Choosing N-representability conditions beyond P, Q and G: 12 electrons in 9 orbitals of dimethylformamide with its N–C4 bond stretched to 2.75 Å

Dimethylformamide (C₃H₇NO, SMILES CN(C)C=O, with its heavy atoms numbered from the left), with its N–C4 bond stretched from 1.34 to 2.75 Å. Its heavy atoms lie in the xy plane. Bond lengths in Å: N–C3 1.44; C4–O 1.21. We keep 12 electrons in 9 localized RHF/6-31G* orbitals, and freeze the other 28. Filled in the mean field: 1 = σ(N–C3), 2 = sp(O), 3 = σ(N–C4), 4 = πz(C4–O), 5 = π(C4–O), 6 = pz(N). Empty: 7 = πz*(C4–O), 8 = σ*(N–C4–O), 9 = σ*(N–C3).

H = Σ h_pq E_pq + ½ Σ (pq|rs)(E_pq E_rs − δ_qr E_ps), where E_pq = a_p†a_q + b_p†b_q, and a and b annihilate up and down electrons. Our bounds are for this finite model, defined by these rounded integrals, with h_pq = h_qp, (pq|rs) = (qp|rs) = (rs|pq) and all others zero. Repulsion integrals under 15 were replaced by their mean field. All energies are in millihartree.
h11 = −4092, h22 = −5120, h33 = −4241, h44 = −4567, h55 = −4741, h66 = −3839, h77 = −3830, h88 = −3980, h99 = −3100, h12 = −4, h13 = −299, h15 = 18, h18 = 26, h19 = −439, h23 = 9, h25 = 20, h35 = 26, h38 = −146, h39 = −206, h46 = −6, h47 = 570, h58 = −347, h67 = 61, h89 = 76
(11|11) = 649, (11|22) = 144, (11|33) = 434, (11|44) = 163, (11|55) = 171, (11|66) = 510, (11|77) = 184, (11|88) = 317, (11|99) = 624, (22|22) = 895, (22|33) = 180, (22|44) = 608, (22|55) = 659, (22|66) = 137, (22|77) = 468, (22|88) = 346, (22|99) = 131, (33|33) = 549, (33|44) = 213, (33|55) = 218, (33|66) = 520, (33|77) = 251, (33|88) = 403, (33|99) = 431, (44|44) = 615, (44|55) = 581, (44|66) = 155, (44|77) = 522, (44|88) = 376, (44|99) = 143, (55|55) = 669, (55|66) = 163, (55|77) = 478, (55|88) = 390, (55|99) = 152, (66|66) = 636, (66|77) = 175, (66|88) = 340, (66|99) = 509, (77|77) = 558, (77|88) = 413, (77|99) = 157, (88|88) = 458, (88|99) = 299, (99|99) = 658
(13|13) = 55, (16|16) = 35, (18|18) = 39, (19|19) = 152, (24|24) = 69, (25|25) = 84, (27|27) = 46, (28|28) = 26, (36|36) = 82, (38|38) = 110, (39|39) = 33, (45|45) = 28, (47|47) = 149, (58|58) = 94, (69|69) = 26, (78|78) = 20, (89|89) = 16
(11|13) = 108, (11|15) = 31, (11|18) = −78, (11|19) = 34, (11|38) = 77, (11|39) = 53, (11|47) = 19, (11|58) = −50, (11|67) = −18, (11|89) = −20, (22|13) = −20, (22|18) = 37, (22|35) = −17, (22|38) = −59, (22|47) = −202, (22|58) = 179, (33|13) = 16, (33|18) = −29, (33|19) = 107, (33|35) = −23, (33|38) = 127, (33|39) = 26, (33|47) = 34, (33|58) = −64, (33|89) = −18, (44|13) = −30, (44|15) = −19, (44|18) = 50, (44|38) = −72, (44|47) = −107, (44|58) = 95, (55|13) = −26, (55|15) = −16, (55|18) = 46, (55|38) = −68, (55|47) = −126, (55|58) = 138, (66|13) = 62, (66|15) = 22, (66|18) = −68, (66|19) = 124, (66|35) = −26, (66|38) = 132, (66|39) = 49, (66|47) = 17, (66|58) = −55, (66|67) = −25, (66|89) = −33, (77|13) = −41, (77|15) = −27, (77|18) = 64, (77|19) = 17, (77|35) = 22, (77|38) = −87, (77|47) = 15, (77|58) = 20, (77|67) = 15, (88|13) = −18, (88|18) = 26, (88|19) = 64, (88|47) = 24, (88|58) = −27, (99|13) = 104, (99|15) = 32, (99|18) = −79, (99|35) = −17, (99|38) = 95, (99|39) = 50, (99|58) = −46, (99|67) = −19, (99|89) = −16
(13|18) = −21, (13|38) = 20, (13|39) = 33, (15|18) = −15, (15|38) = 15, (16|36) = 30, (16|69) = 24, (18|38) = −39, (18|89) = 16, (19|38) = 40, (19|39) = 33, (19|89) = −26, (24|27) = −54, (25|28) = 45, (35|38) = −28, (35|47) = 20, (36|68) = 22, (36|69) = 26, (47|58) = −92

How cheaply can we bound the energy E of the lowest singlet to within 2? The variational 2-RDM (two-electron reduced density matrix) lower bound, or bootstrap, is a semidefinite program. Its unknowns are the one- and two-body moments (expectation values), and it minimizes ⟨H⟩ under conditions that the true state meets. The moments that it finds, the minimizer, need not be those of any state. They can be taken real, and averaged over spin rotations and the changes of orbitals' signs that leave H unchanged. We start with the sum rules ⟨N⟩ = 12, ⟨E_pq N⟩ = 12⟨E_pq⟩ and ⟨S²⟩ = 0, and with ⟨O†O⟩ ≥ 0 for every O that removes two electrons (the P condition), adds two (Q) or moves one (G). At each step we try further conditions, going on to larger ones, up to a limit, if none gains much. We shortlist them by their results, and from that list keep the cheapest that meets the target, or else the cheapest that gains at least two thirds as much as the best.

For orbital 1, say, α1 = a1†a1, β1 = b1†b1, α1′ = 1 − α1, n1 = E11, m1 = 2 − n1, and S1 is its spin. A configuration lists the number of electrons in each orbital. The upper bound comes from a truncated configuration-interaction (CI) trial state, here multireference CISD (up to two electrons moved from 222222000, 222112110 or 222022200), at −30564.80. Its main configurations, with their weights rounded down, are 222222000 90.7%, 222112110 2.2%, 222022200 1.9%, 220222020 1.2%, 121222020 0.86%, 222202020 0.57%. We build several such states with the help of full CI, which is affordable here, and pick one with a small error. Full CI also guides the search, by showing how much is left to gain. Numbers are computed in floating point unless they are called proved. Proved bounds are rounded outwards. Unproved energies and gains can be off by 1 in their last digit, as we round them so that they add up. Working uses the printed numbers, an expectation value given without working uses the unrounded moments, and a 0 may be a small number rounded.

Step 1. P, Q and G give −30574.59, which leaves a gap of 9.79. We show a few of the moments, rounded, in units of 10⁻⁴. We mostly pick ones that differ a lot from the trial state's, or that a test below depends on.
moment | meaning | trial state | minimizer
m6 | holes in pz(N) | 6 | 130
m1n9 | holes in σ(N–C3) times electrons in σ*(N–C3) | 240 | 393
m3n9 | holes in σ(N–C4) times electrons in σ*(N–C3) | 23 | 188
n8n9 | electrons in σ*(N–C4–O) times electrons in σ*(N–C3) | 19 | 305
E74² | a pair from πz(C4–O) to πz*(C4–O) | −2768 | −3040
E85² | a pair from π(C4–O) to σ*(N–C4–O) | −1431 | −2024
E31n8 | an electron from σ(N–C3) to σ(N–C4), times electrons in σ*(N–C4–O) | 478 | 600
Against the trial state, the minimizer changes the terms of H that move no electrons by +20.5. Among the others, it saves most on moving a pair from π(C4–O) to σ*(N–C4–O) (−5.6), then a pair from πz(C4–O) to πz*(C4–O) (−4.1), then a pair from σ(N–C3) to σ*(N–C3) (−4.0).
With K = n7 + n8 + n9 electrons excited, ⟨K(K − 1)⟩/⟨K⟩ would be 1 for double excitations alone. It is 1.08 in the trial state and 1.45 in the minimizer, whose excitations come in larger bunches.

Erdahl's T1 condition is ⟨O†O + OO†⟩ ≥ 0 for any sum O of products of three annihilators. The three-body terms cancel. T2 is like T1, but for products of a creator followed by two annihilators. The negative eigenvalues of the whole T1 matrix, over spin orbitals, add up to −1605 in those units, with most weight on products of the orbitals 139 (19%), 169 (10%), 578 (9%) and 588 (6%). Those of T2 add up to −8911, led by 8†19 (5%), 8†39 (2%), 7†19 (2%) and 4†38 (2%).

To find the numbered tests, we scan thousands of simple inequalities at the minimizer, and pick a few that it breaks, favouring short ones with a large estimated gain.

(1) X = α1′ + α3′ − α9 takes integer values, so X(X − 1) ≥ 0.
⟨½X(X − 1)⟩ = ⟨α9 + α1′α3′ − α1′α9 − α3′α9⟩ = 106 + 8 − 101 − 47 = −34, which is impossible. The trial state gives 2.9.

(2) This tests the amplitude for moving an electron from σ(N–C3) to σ(N–C4) with the T2 operators u = b8†a1b9, v = b8†a3b9 and w = a9†a1a8, writing (u,v) for ⟨u†v + vu†⟩.
(u,u) = ⟨α1β8′β9 + α1′β8β9′⟩ = ⟨β9 + α1′β8 − α1′β9 − β8β9⟩ = 106 + 114 − 95 − 79 = 46
(v,v) = ⟨α3β8′β9 + α3′β8β9′⟩ = ⟨β9 + α3′β8 − α3′β9 − β8β9⟩ = 106 + 221 − 47 − 79 = 201
(w,w) = ⟨α1α8α9′ + α1′α8′α9⟩ = ⟨α8 − α1′α8 + α1′α9 − α8α9⟩ = 627 − 130 + 101 − 79 = 519
(u,v) = ⟨−a3†a1β8 + a3†a1β9⟩ = −148 + 10 = −138
(u,w) = ⟨a9†b9†b8a8⟩ = 53
(v,w) = 0
For O = 8u + 5v − w, (O,O) = 64(46) + 25(201) + 519 + 80(−138) − 16(53) − 10(0) = −3400, which is impossible. The trial state gives 1439.

Braces limit O to some orbitals. Three sets in braces give the orbitals for each of O's three factors. Doublet or quartet limits O to that spin. We can ask that a few orbitals have a positive reduced density matrix, with only the electron numbers and spins that the other orbitals can complete. Its higher moments are new unknowns, shared with any other condition on those orbitals.
A condition's cost is its number of Lagrange multipliers: one for an equation or inequality, and r(r + 1)/2 for each spin block with r rows, which makes 10044 for P, Q and G. Its least eigenvalue is that of its matrix at the current minimizer, in the moments' units, with a row for each distinct product of operators. Its gain is the rise in the bound when we add it and solve again. A density matrix has a row for each allowed state. Higher moments are chosen to make the least eigenvalue as large as possible, even where kept conditions share them.
To search for good orbitals for a type of condition, we estimate the gains of many choices, solve with up to three of the most promising, and list the best. Other candidates may just take the orbitals of a numbered test. In all we solve with 9 conditions, and list 6.
condition | cost | least eigenvalue | gain
(2) with any coefficients | 6 | −39 | 0.38
(1) for every choice of orbitals | 84 | – | 1.11
T2 on {8,9}†{1,3}{8,9} | 172 | −43 | 0.74
density matrix of {1,3,8,9} | 902 | −1.9 | 2.98
quartet T2 on {1,3,5,8,9} | 1275 | −67 | 2.19
quartet T1 on {1,2,3,5,6,7,8,9} | 1596 | −37 | 1.62
We keep the density matrix of {1,3,8,9}, and the gap falls to 6.81.

Step 2.
moment | meaning | trial state | minimizer
m6 | holes in pz(N) | 6 | 133
m6n9 | holes in pz(N) times electrons in σ*(N–C3) | 10 | 110
n7n9 | electrons in πz*(C4–O) times electrons in σ*(N–C3) | 10 | 163
S7·S8 | spin correlation of πz*(C4–O) and σ*(N–C4–O) | 11 | 80
E85² | a pair from π(C4–O) to σ*(N–C4–O) | −1431 | −2073
⟨K(K − 1)⟩/⟨K⟩ is 1.35, against 1.08 in the trial state.

The negative eigenvalues of T2 add up to −6359, led by 7†19 (3%), 8†47 (2%), 8†78 (2%) and 5†68 (2%).

(3) X = α1′ + α3′ + β6′ − α9 takes integer values, so X(X − 1) ≥ 0.
⟨½X(X − 1)⟩ = ⟨α9 + α1′α3′ + α1′β6′ − α1′α9 + α3′β6′ − α3′α9 − β6′α9⟩ = 96 + 8 + 7 − 82 + 3 − 19 − 32 = −19, which is impossible. The trial state gives 0.5.

(4) This tests the amplitude for moving an electron from pz(N) to πz*(C4–O) with the T2 operators u = b7†a1a9 and v = b6†a1a9.
(u,u) = ⟨α1β7′α9 + α1′β7α9′⟩ = ⟨α9 + α1′β7 − α1′α9 − β7α9⟩ = 96 + 23 − 82 − 49 = −12, which is already impossible
(v,v) = ⟨α1β6′α9 + α1′β6α9′⟩ = ⟨α1′ − α1′β6′ − α1′α9 + β6′α9⟩ = 172 − 7 − 82 + 32 = 115
(u,v) = ⟨b7†b6α1′ − b7†b6α9⟩ = −24 − 11 = −35
For O = 3u + v, (O,O) = 9(−12) + 115 + 6(−35) = −203, which is impossible. The trial state gives 148. Mixing in 203/351 ≈ 58% of the trial state would repair it, so alone it can close at most that much of the gap.

T2′ extends T2 by letting each of its two squares add its own single annihilators, on any of the same orbitals, to O. Occupation probabilities are only the diagonal of a density matrix: each pattern of up and down electrons on the orbitals gets a nonnegative probability. A triangle inequality says that the probabilities of an occupation pattern on three spin orbitals and of its opposite have a nonnegative sum.
We solve with 13 conditions, and list 9.
condition | cost | least eigenvalue | gain
(3) alone | 1 | – | 0.34
(4) alone | 1 | – | 0.05
T2 on {6,7}†{1}{9} | 13 | −21 | 0.05
occupation probabilities of {4,7,8} | 36 | 0 | 0.00
quartet T2 on {4,5,7,8} | 300 | −24 | 0.26
T2′ on {4,7,8} | 606 | −44 | 0.15
density matrix of {4,5,7,8} | 902 | −1.5 | 1.50
density matrix of {1,3,6,9} | 902 | −0.48 | 0.92
all triangle inequalities | 1632 | −12 | 0.18
We keep the density matrix of {4,5,7,8}, and the gap falls to 5.31.

Step 3. The unit is now 10⁻⁵.
moment | meaning | trial state | minimizer
m6 | holes in pz(N) | 64 | 976
m1n9 | holes in σ(N–C3) times electrons in σ*(N–C3) | 2402 | 3003
m6n9 | holes in pz(N) times electrons in σ*(N–C3) | 96 | 893
S6·S7 | spin correlation of pz(N) and πz*(C4–O) | 0 | −415
E85² | a pair from π(C4–O) to σ*(N–C4–O) | −14308 | −16945
⟨K(K − 1)⟩/⟨K⟩ is 1.30, against 1.08 in the trial state.

The negative eigenvalues of T1 add up to −4983, led by 169 (17%), 149 (9%), 578 (7%) and 588 (7%). Those of T2 add up to −39928, led by 7†19 (3%), 7†47 (2%), 4†57 (2%) and 4†47 (1%).

(5) X = α1′ + β6′ − α9 takes integer values, so X(X − 1) ≥ 0.
⟨½X(X − 1)⟩ = ⟨α9 + α1′β6′ − α1′α9 − β6′α9⟩ = 936 + 81 − 811 − 254 = −48, which is impossible. The trial state gives 27.4.

We solve with 27 conditions, and list 12. From a long list like this one we also drop some at random, but never the best of all.
condition | cost | least eigenvalue | gain
density matrix of {1,6,9} | 105 | −7.3 | 0.08
density matrices of {1,6,9}, {3,4,7}, {4,6,7} and {6,7,9} | 420 | −8.1 | 0.11
T2′ on {4,6,7} | 606 | −54 | 0.01
density matrix of {1,3,6,9} | 902 | −2.9 | 0.58
quartet T1 on {1,2,3,5,6,7,8,9} | 1596 | −105 | 0.17
T2′ on {1,3,5,8} | 2928 | −76 | 0.10
T1 on {5,8,9}{1,3,6,8}{1,3,6,7,9} | 3546 | −233 | 0.43
T2′ on {1,3,5,8,9}†{1,8,9}{3,8,9} | 3705 | −91 | 0.20
T1 on {1,3,5,6,7,8,9} | 6958 | −237 | 0.70
T2′ on {1,3,5,6,9}†{1,8,9}{1,3,5,7,9} | 12270 | −115 | 0.31
quartet T2 on {1,3,4,5,8,9}†{1,4,5,6,7,8,9}{3,4,5,6,7,8,9} | 14196 | −272 | 0.80
all of T1 | 32490 | −281 | 1.06
We keep quartet T2 on {1,3,4,5,8,9}†{1,4,5,6,7,8,9}{3,4,5,6,7,8,9}, and the gap falls to 4.51.

Step 4. The unit is now 10⁻⁴.
moment | meaning | trial state | minimizer
m6 | holes in pz(N) | 6 | 81
m1n9 | holes in σ(N–C3) times electrons in σ*(N–C3) | 240 | 293
m6n9 | holes in pz(N) times electrons in σ*(N–C3) | 10 | 73
n7n9 | electrons in πz*(C4–O) times electrons in σ*(N–C3) | 10 | 157
E91² | a pair from σ(N–C3) to σ*(N–C3) | −1443 | −1568
Against the trial state, the minimizer changes the terms of H that move no electrons by +14.0. Among the others, it saves most on moving a pair from σ(N–C3) to σ*(N–C3) (−1.9), then an electron from σ(N–C3) to σ(N–C4) (−1.8), then a pair from π(C4–O) to σ*(N–C4–O) (−1.7).
⟨K(K − 1)⟩/⟨K⟩ is 1.29, against 1.08 in the trial state.

The negative eigenvalues of T1 add up to −167, led by 169 (29%), 477 (8%), 577 (8%) and 388 (6%). Those of T2 add up to −1486, led by 7†19 (5%), 4†47 (3%), 7†47 (3%) and 4†38 (2%).

(6) X = α1′ + α3′ + β6′ − α2′ − α9 takes integer values, so X(X − 1) ≥ 0.
⟨½X(X − 1)⟩ = ⟨α2′ + α9 − α1′α2′ + α1′α3′ + α1′β6′ − α1′α9 − α2′α3′ − α2′β6′ + α2′α9 + α3′β6′ − α3′α9 − β6′α9⟩ = 12 + 90 − 5 + 8 + 7 − 79 − 6 − 2 + 3 + 2 − 15 − 20 = −5, which is impossible. The trial state gives 6.8. So alone it can close at most 5/11.8 ≈ 42% of the gap.

We solve with 7 conditions, and list 6.
condition | cost | least eigenvalue | gain
(6) alone | 1 | – | 0.03
occupation probabilities of {2,5,6} | 36 | −0.02 | 0.00
all triangle inequalities | 1632 | −2.4 | 0.01
quartet T1 | 3570 | −7.1 | 0.14
T2 on {1,3,4,5,7,8}†{5,8}{1,3,4,5,7,8} | 8745 | −11 | 0.10
T2′ on {1,3,5,6,8,9} | 30201 | −24 | 1.08
We keep T2′ on {1,3,5,6,8,9}, and the gap falls to 3.43.

Step 5.
moment | meaning | trial state | minimizer
m6 | holes in pz(N) | 6 | 48
n8 | electrons in σ*(N–C4–O) | 988 | 1100
n7n9 | electrons in πz*(C4–O) times electrons in σ*(N–C3) | 10 | 103
E31 | an electron from σ(N–C3) to σ(N–C4) | 226 | 253
E91² | a pair from σ(N–C3) to σ*(N–C3) | −1443 | −1537

The negative eigenvalues of T1 add up to −87, led by 169 (19%), 477 (14%), 577 (13%) and 277 (7%). Those of T2 add up to −1044, led by 4†47 (4%), 7†19 (4%), 7†47 (4%) and 4†38 (3%).

We solve with 10 conditions, and list 8.
condition | cost | least eigenvalue | gain
occupation probabilities of {2,5,6} | 36 | 0 | 0.00
density matrices of {2,5,6}, {2,5,8}, {2,6,8} and {4,6,7} | 420 | −0.13 | 0.02
density matrix of {4,6,7,8} | 902 | −0.06 | 0.05
quartet T1 | 3570 | −3.3 | 0.03
T2 on {3,4,5,6,7,8}†{3,4,7}{4,5,7,8} | 8745 | −5.0 | 0.02
T2′ on {3,4,5,7,8} | 10455 | −14 | 0.26
all of T1 | 32490 | −10 | 0.16
T2′ on {2,4,5,6,7,8}†{2,3,4,5,7,8}{1,2,3,4,7,8,9} | 82581 | −16 | 0.77
We keep T2′ on {2,4,5,6,7,8}†{2,3,4,5,7,8}{1,2,3,4,7,8,9}, and the gap falls to 2.66.

In one more step we solve with 8 conditions, but the one that we would keep narrows the gap by under 1%. We stop without it.

These five additions cost 128782, and fall short of the target. Leaving out each addition in turn would lose 0.01, 0.13, 0.01, 1.07 and 0.77. For comparison, P, Q and G would leave 5.57 with all of T1 at a cost of 32490, or 1.48 with all of T2′ at a cost of 332028.

For the conditions that we kept, the Lagrange multipliers write H as a constant plus terms with nonnegative expectation values (a sum-of-squares certificate, too long to print). Rounding them and the trial state, checking in exact arithmetic and rounding the result outwards proves −30567.47 ≤ E ≤ −30564.80.
Evaluating the certificate in the trial state shows where the remaining gap is, rounded so as to add up: 0.02 in P, 0.25 in Q, 0.80 in G, 0.07 in the density matrix of {1,3,8,9}, 0.09 in the density matrix of {4,5,7,8}, 0.04 in quartet T2 on {1,3,4,5,8,9}†{1,4,5,6,7,8,9}{3,4,5,6,7,8,9}, 0.94 in T2′ on {1,3,5,6,8,9} and 0.45 in T2′ on {2,4,5,6,7,8}†{2,3,4,5,7,8}{1,2,3,4,7,8,9}. Full CI gives −30565.91, so 1.11 of the gap is the trial state's own error.